Magnetization curves of an Ising model on the hcp lattice, with J₁, J₁′ and J₃

The infinite hcp lattice consists of the integer points (x, y, z) with x − y ≡ 0 mod 3 for even z and x − y ≡ 1 mod 3 for odd z, with metric R² = x² + xy + y² + 2z². Each site has a spin σ = ±1, and H = Σ J σᵢσⱼ, counting each pair once, with couplings labelled by symmetry class.

class | R² | example | pairs per site
1 | 3 | (0,0,0) to (1,1,0), Δz = 0 | 3
1′ | 3 | (0,0,0) to (1,0,1), Δz = ±1 | 3
3 | 8 | (0,0,0) to (0,0,2) | 1

Bound the least energy per site E₀ at each magnetization M from 0 to 1, for (J₁, J₁′, J₃) = (10, 2, −5), (12, 8, 1), (5, 1, 2), (−3, 1, 1), (10, −9, −7), (4, 4, −3) and (8, −2, 1).

With spatial averages M = ⟨σ⟩ and C = ⟨σᵢσⱼ⟩, the energy per site is E = 3J₁C₁ + 3J₁′C₁′ + J₃C₃. An inequality that holds in every state of a small cluster can be averaged over all the cluster's symmetry images. That makes it a linear constraint on these moments in any configuration, periodic or not. Below, a, b, c, … are the values on a cluster's sites, in order, and brackets give the classes of their pairs. Coexisting domains of two structures attain the chord between their points (M, E). Kanamori's method proves a chord to be E₀ by writing E minus the chord as a sum of nonnegative terms.

For (10, 2, −5), E = 30C₁ + 6C₁′ − 5C₃. A search of periodic cells suggests these structures, with moments (M, C₁, C₁′, C₃):
I: σ = −1 only where x + y ≡ 0 mod 2 (4-site cell, B19 order); (0, −1/3, −1/3, 1); E = −17
II: σ = −1 only where x ≡ 0 mod 3 (6-site cell); (1/3, −1/3, 1/9, 1); E = −43/3
III: σ = −1 only at (0,0,0), (0,2,1), with periods (0,0,2), (2,2,0), (−2,4,0) (8-site cell, D0₁₉ order); (1/2, 0, 0, 1); E = −5
IV: σ = +1 everywhere; (1, 1, 1, 1); E = 31

On the equilateral triangle a (0,0,0), b (1,1,0), c (−1,2,0) [all pairs in class 1], ⟨(a+b+c)²⟩ = 3 + 6C₁ ≥ 1, as the sum is odd, so L₁ = 1 + 3C₁ ≥ 0.
On the regular tetrahedron a (2,−1,0), b (0,0,0), c (1,1,0), d (1,0,1) [ab, ac, bc in class 1; ad, bd, cd in 1′], ⟨(a+b+c+d−1)²⟩ = 5 − 8M + 6C₁ + 6C₁′ ≥ 1, so L₂ = 2 − 4M + 3C₁ + 3C₁′ ≥ 0.
Chord I–II is exact, as E − (8M − 17) = 8L₁ + 2L₂ + 5(1 − C₃) ≥ 0.
On (0,0,0), (1,1,0) [in class 1], L₃ = ⟨(1−a)(1−b)⟩ = 1 − 2M + C₁ ≥ 0.
Chord II–III is exact, as E − (56M − 33) = 2L₂ + 24L₃ + 5(1 − C₃) ≥ 0.
On (0,0,0), (1,0,1) [in class 1′], L₄ = ⟨(1−a)(1−b)⟩ = 1 − 2M + C₁′ ≥ 0.
Chord III–IV is exact, as E − (72M − 41) = 30L₃ + 6L₄ + 5(1 − C₃) ≥ 0.

So in a field, with energy E − hM, M = 0 for 0 < h < 8, M = 1/3 for 8 < h < 56, M = 1/2 for 56 < h < 72 and M = 1 for h > 72. A linear program at fixed M also bounds E₀, starting from the range that the one-site moment leaves each term alone (Fréchet's inequalities). The table gives its bound at the M of I, II and III as larger clusters are admitted, and the worst gap there, relative to the 160/9 by which II beats a random arrangement with the same M, which has E = 31/9.

M | 0 | 1/3 | 1/2 | gap
each term alone (Fréchet) | −41 | −17 | −5 | 135%
plus L on ≤ 3 sites | −21 | −17 | −5 | 23%
plus L on ≤ 4 sites | −17 | −43/3 | −5 | 0

For (12, 8, 1), E = 36C₁ + 24C₁′ + C₃. The candidates are:
I: M = 0, E = −19
V: σ = −1 only where 2x − z ≡ 0, 1 mod 5 (10-site cell); (1/5, −1/3, −1/15, −3/5); E = −71/5
VI: σ = −1 only where x + z ≡ 0 mod 3 (6-site cell); (1/3, −1/3, 1/9, −1/3); E = −29/3
III: M = 1/2, E = 1
VII: σ = −1 only where 2x − z ≡ 0 mod 5 (10-site cell); (3/5, 1/5, 1/5, 1/5); E = 61/5
IV: M = 1, E = 61

On the triangular bipyramid a (1,0,−1), b (2,−1,0), c (0,0,0), d (1,1,0), e (1,0,1) [bc, bd, cd in 1; ab, ac, ad, be, ce, de in 1′; ae in 3], ⟨(a+b+c+d+e)²⟩ = 5 + 6C₁ + 12C₁′ + 2C₃ ≥ 1, so L₅ = 2 + 3C₁ + 6C₁′ + C₃ ≥ 0.
Chord I–V is exact, as E − (24M − 19) = 5L₁ + 6L₂ + L₅ ≥ 0.
On (0,0,0), (0,0,2) [in class 3], L₆ = ⟨(1−a)(1−b)⟩ = 1 − 2M + C₃ ≥ 0.
Chord V–VI is exact, as E − (34M − 21) = 4L₁ + 8L₂ + L₆ ≥ 0.
On the sites of L₅, ⟨(a+b+c+d+e−2)²⟩ = 9 − 20M + 6C₁ + 12C₁′ + 2C₃ ≥ 1, so L₇ = 4 − 10M + 3C₁ + 6C₁′ + C₃ ≥ 0.
Chord VI–III is exact, as E − (64M − 31) = 6L₂ + 15L₃ + L₇ ≥ 0.
Chord III–VII is exact, as E − (112M − 55) = 33L₃ + 18L₄ + L₇ ≥ 0.
Chord VII–IV is exact, as E − (122M − 61) = 36L₃ + 24L₄ + L₆ ≥ 0.
So M = 0 for 0 < h < 24, M = 1/5 for 24 < h < 34, M = 1/3 for 34 < h < 64, M = 1/2 for 64 < h < 112, M = 3/5 for 112 < h < 122 and M = 1 for h > 122. At M = 0 the linear program's bound, with Fréchet's inequalities always kept, drops from −19 to −29 without L₁ and −21 without L₅. No other single L matters there.

For (5, 1, 2), E = 15C₁ + 3C₁′ + 2C₃. The candidates are:
VIII: σ = −1 only where 2x + 2y + z ≡ 0, 1 mod 4 (4-site cell); (0, −1/3, 0, −1); E = −7
V: M = 1/5, E = −32/5
VI: M = 1/3, E = −16/3
VII: M = 3/5, E = 4
IV: M = 1, E = 20

Chord VIII–V is exact, as E − (3M − 7) = (9/2)L₁ + (1/2)L₅ + (3/2)L₆ ≥ 0.
Chord V–VI is exact, as E − (8M − 8) = 4L₁ + L₂ + 2L₆ ≥ 0.
Chord VI–VII is exact, as E − (35M − 17) = (27/2)L₃ + (3/2)L₆ + (1/2)L₇ ≥ 0.
Chord VII–IV is exact, as E − (40M − 20) = 15L₃ + 3L₄ + 2L₆ ≥ 0.
So M = 0 for 0 < h < 3, M = 1/5 for 3 < h < 8, M = 1/3 for 8 < h < 35, M = 3/5 for 35 < h < 40 and M = 1 for h > 40.

For (−3, 1, 1), E = −9C₁ + 3C₁′ + C₃. The candidates are:
IX: σ = −1 only where z ≡ 1 mod 2 (2-site cell); (0, 1, −1, 1); E = −11
X: σ = −1 only where z ≡ 0 mod 3 (6-site cell); (1/3, 1, −1/3, −1/3); E = −31/3
IV: M = 1, E = −5

On (0,0,0), (1,0,1), (0,0,2) [ab, bc in 1′; ac in 3], (a+b+c)² ≥ 1 gives L₈ = 1 + 2C₁′ + C₃ ≥ 0.
Chord IX–X is exact, as E − (2M − 11) = L₄ + L₈ + 9(1 − C₁) ≥ 0.
Chord X–IV is exact, as E − (8M − 13) = 3L₄ + L₆ + 9(1 − C₁) ≥ 0.
So M = 0 for 0 < h < 2, M = 1/3 for 2 < h < 8 and M = 1 for h > 8. At M = 0 the linear program's bound drops from −11 to −12 without L₈. No other single L matters there.

For (10, −9, −7), E = 30C₁ − 27C₁′ − 7C₃. The candidates are:
XI: σ = −1 only where x + y + z ≡ 0 mod 2 (4-site cell); (0, −1/3, 1/3, 1); E = −26
II: M = 1/3, E = −20
IV: M = 1, E = −4

On the sites of L₂, ⟨(a+b+c−d−1)²⟩ = 5 − 4M + 6C₁ − 6C₁′ ≥ 1, so L₉ = 2 − 2M + 3C₁ − 3C₁′ ≥ 0.
Chord XI–II is exact, as E − (18M − 26) = L₁ + 9L₉ + 7(1 − C₃) ≥ 0.
Chord II–IV is exact, as E − (24M − 28) = 3L₃ + 9L₉ + 7(1 − C₃) ≥ 0.
So M = 0 for 0 < h < 18, M = 1/3 for 18 < h < 24 and M = 1 for h > 24. At M = 0 the linear program's bound drops from −26 to −27 without L₁ and −44 without L₉. No other single L matters there.

For (4, 4, −3), E = 12C₁ + 12C₁′ − 3C₃. The candidates are:
I: M = 0, E = −11
III: M = 1/2, E = −3
IV: M = 1, E = 21

Chord I–III is exact, as E − (16M − 11) = 4L₂ + 3(1 − C₃) ≥ 0.
Chord III–IV is exact, as E − (48M − 27) = 12L₃ + 12L₄ + 3(1 − C₃) ≥ 0.
So M = 0 for 0 < h < 16, M = 1/2 for 16 < h < 48 and M = 1 for h > 48.

For (8, −2, 1), E = 24C₁ − 6C₁′ + C₃. The candidates are:
XII: σ = +1 only where y + z ≡ 0 mod 3 (6-site cell); (−1/3, −1/3, 1/9, −1/3); E = −9
VI: M = 1/3, E = −9
IV: M = 1, E = 19

On the sites of L₅, ⟨(b+c+d−a−e)²⟩ = 5 + 6C₁ − 12C₁′ + 2C₃ ≥ 1, so L₁₀ = 2 + 3C₁ − 6C₁′ + C₃ ≥ 0.
Chord XII–VI is exact, as E + 9 = 7L₁ + L₁₀ ≥ 0.
Chord VI–IV is exact, as E − (42M − 23) = 21L₃ + L₁₀ ≥ 0.
So M = 1/3 for 0 < h < 42 and M = 1 for h > 42.

The searches whose results were kept took under 0.01 s, with candidate clusters and inequalities already listed.